Two proposed lower bounds for BBe⁸⁺ at R = 0.84

In atomic units and in the continuum, h = −∇²/2 − 5/r₁ − 4/r₂, with the centres fixed 0.84 apart. E is its lowest level.
Test these claims.
(a) The first atom has at least −25/2, and by Newton's theorem its cloud feels at most 4/0.84 from the other centre, so E ≥ −25/2 − 4/0.84.
(b) Each centre binds the electron by at most its own 1s energy, so E ≥ −25/2 − 8.

Final and intermediate bounds are rounded outwards (lower ones down, upper ones up), with their coefficients and those of P rounded in the safe direction. The gap comes from the printed bounds.

1. A bound that holds. Put ξ = (r₁ + r₂)/0.84, η = (r₂ − r₁)/0.84, x = (1 − η)/2 and ψ = (ξ + c)^σ·e^(βη − pξ)P(x), with σ = 7.56/(2p) − 1. Then hψ/ψ + 2p²/0.84² = (GP/P − f)/(2r₁r₂), where y = 1/(ξ + c),
f = σ[2pc + σ + 1 − 2(p(c² − 1) + cσ)y + (σ − 1)(c² − 1)y²] and GP = x(1 − x)(4(p² − β²)P + 4βP′ − P″) + (1 − 2x)((2β − 0.84)P − P′).
By Barta's inequality, P > 0 and GP ≥ P·max f prove that h is at least −2p²/R², with R the distance between the centres. P comes from the power series, and a polynomial is nonnegative on [0, 1] if its coefficients' running sums are.
At p = 2.68, σ = 7.56/5.36 − 1 ≈ 0.41045, and c = 0.9 gives f ≤ 2.559 + 0.115y + 0.046y² ≤ 2.633 for 0 < y ≤ 1/1.9.
With β = 1.3, P = 1 − 0.9x + 3.1x² + 1.6x³ + 5.4x⁴ + 6.1x⁵ + 8x⁶ has GP − 2.633P = 0.027 + 0.3553x − 0.16054x² + 1.0896x³ − 0.4406x⁴ + 0.43118x⁵ + 413.92272x⁶ − 236.01776x⁷ − 175.7568x⁸, with running sums 0.027, 0.3823, 0.22176, 1.31136, 0.87076, 1.30194, 415.22466, 179.2069, 3.4501.
So E ≥ −2·2.68²/0.84² = −8978/441 ≥ −20.359.

2. A trial state. Take e^(−2.26ξ)Y with Y = 1 + η + 1.4η² + η³ + 0.7η⁴. The volume element is (ξ² − η²)dξ dη. So for charges Z₁ and Z₂ and a decay rate w in ξ, ⟨h⟩ = 2⟨w²(ξ² − 1) + (1 − η²)Y′²/Y² − R(Z₁ + Z₂)ξ − R(Z₁ − Z₂)η⟩/(R²⟨ξ² − η²⟩), with separate averages over ξ and η. The weight e^(−4.52ξ) on ξ > 1 gives ⟨ξ⟩ = 138/113 and ⟨ξ²⟩ = 19669/12769. Also
Y² = 1 + 2η + 3.8η² + 4.8η³ + 5.36η⁴ + 4.2η⁵ + 2.96η⁶ + 1.4η⁷ + 0.49η⁸ and (1 − η²)Y′² = 1 + 5.6η + 12.84η² + 16.8η³ + 10.84η⁴ − 5.6η⁵ − 16.84η⁶ − 16.8η⁷ − 7.84η⁸.
The weight Y² has mean about 3.81597 on |η| < 1, and gives ⟨η⟩ ≈ 0.624277, ⟨η²⟩ ≈ 0.585037 and ⟨(1 − η²)Y′²/Y²⟩ ≈ 1.09308. So
⟨h⟩ ≈ 2(2.26²·0.54037 + 1.09308 − 7.56·1.22124 − 0.84·0.624277)/(0.84²(1.54037 − 0.585037)), and ⟨h⟩ ≤ −17.516.

3. The claims.
(a) comes to −17.262 (rounded down), and is false: the trial state lies at least 0.254 below it. Newton's theorem needs a spherical cloud, and the electron can move towards the other centre.
(b) comes to −20.5. That's true, as E ≥ −20.359, but the argument fails. Each 1s energy uses the whole kinetic energy, and h has it only once.

Result: −20.359 ≤ E ≤ −17.516. The gap is 16.2% of the trial state's total binding, 17.516.